Chiral XY chain with a biquadratic coupling in the potential 0.4(1 − cos 3x)

An infinite classical chain has planar spins at angles xᵢ, and H = Σ [W(xᵢ₊₁ − xᵢ) + V(xᵢ)], with W(d) = 1 − cos(d − a) + 0.5(1 − cos 2d) and V(x) = 0.4(1 − cos 3x). Bound the least energy per site, E₀, over all configurations and mean twists, for a = 35°, 55°, 90°, 110°, 140° and 170°.

Bounds are rounded outwards (lower ones down, upper ones up). Gaps come from the printed bounds.

Give the link from x to y the energy W(y − x) + (V(x) + V(y))/2 + u(y) − u(x). For any bounded u the last two terms telescope, so the cheapest link bounds E₀ from below. The symmetry (x, y) → (−y, −x) allows an odd u, so take u = Σ bₘ sin 3mx, with m = 1 to n. A linear program chooses the bₘ, and interval arithmetic on a refined grid, with a bound on the curvature between its points, proves each minimum. By periodicity only |y − x − a| ≤ π matters.

For a = 35°, the trial state, from a search of periodic ones, has every x = 0°. It gives E₀ ≤ 0.18085, while states with mean steps of 17.1° and 20° lie 103% and 121% higher (such comparisons use unrounded energies, and omit rivals with periods over 7 sites, which can lie closer or slightly lower). With u = 0 a cheapest link runs from about −4° to 4°, and changes sin 3x by 0.42, which a chain cannot do on average. Percentages are relative to the upper bound.

n | bₘ | lower bound | gap
0 | – | 0.1367 | 24%
1 | 0.19 | 0.18084 | 0.0055%

For a = 55°, the trial state has every x = 0°. It gives E₀ ≤ 0.42643, while states with mean steps of 17.1° and 20° lie 23% and 26% higher. With u = 0 a cheapest link runs from about −7° to 7°, and changes sin 3x by 0.72.

n | bₘ | lower bound | gap
0 | – | 0.3302 | 23%
1 | 0.28 | 0.42636 | 0.016%

For a = 90°, the trial state takes x = 0° and repeats 120° further on, a mean step of 120°. It gives E₀ ≤ 0.88398, while states with mean steps of 102.9° and 100° lie 1.0% and 1.2% higher. With u = 0 a cheapest link runs from about −129° to 9°, and changes sin 3x by 0.91.

n | bₘ | lower bound | gap
0 | – | 0.8220 | 7.0%
1 | 0.12 | 0.88395 | 0.0034%

For a = 110°, the trial state takes x = 0° and repeats 120° further on, a mean step of 120°. It gives E₀ ≤ 0.76520, while states with mean steps of 137.1° and 140° lie 1.6% and 1.9% higher. With u = 0 a cheapest link runs from about −133° to 13°, and changes sin 3x by 1.3.

n | bₘ | lower bound | gap
0 | – | 0.592 | 23%
1 | 0.15 | 0.7373 | 3.6%
2 | 0.1458, 0.0421 | 0.76510 | 0.013%

For a = 140°, the trial state takes x = −3.2°, 150.1°, 329.9°, 483.2°, 641.6°, 821°, 979°, 1158.4° and repeats 1320° further on, a mean step of 165°. It gives E₀ ≤ 0.51784, while states with mean steps of 168° and 160° lie 0.31% and 0.54% higher. With u = 0 a cheapest link runs from about −18° to 138°, and changes sin 3x by 1.6.

n | bₘ | lower bound | gap
0 | – | 0.369 | 29%
1 | 0.074 | 0.4844 | 6.5%
2 | 0.062, 0.023 | 0.50838 | 1.8%
3 | 0.0694, 0.0200, 0.0095 | 0.51298 | 0.94%
5 | not listed | 0.51712 | 0.14%

For a = 170°, the trial state takes x = 24.4°, 215.6° and repeats 360° further on, a mean step of 180°. It gives E₀ ≤ 0.35607, while states with mean steps of 171.4° and 168° lie 8.4% and 14% higher. With u = 0 a cheapest link runs from about −23° to 143°, and changes sin 3x by 1.9.

n | bₘ | lower bound | gap
0 | – | 0.3175 | 11%
1 | 0.0177 | 0.35039 | 1.6%
2 | 0.0025, 0.0262 | 0.35570 | 0.10%

The lower bounds took 2 s.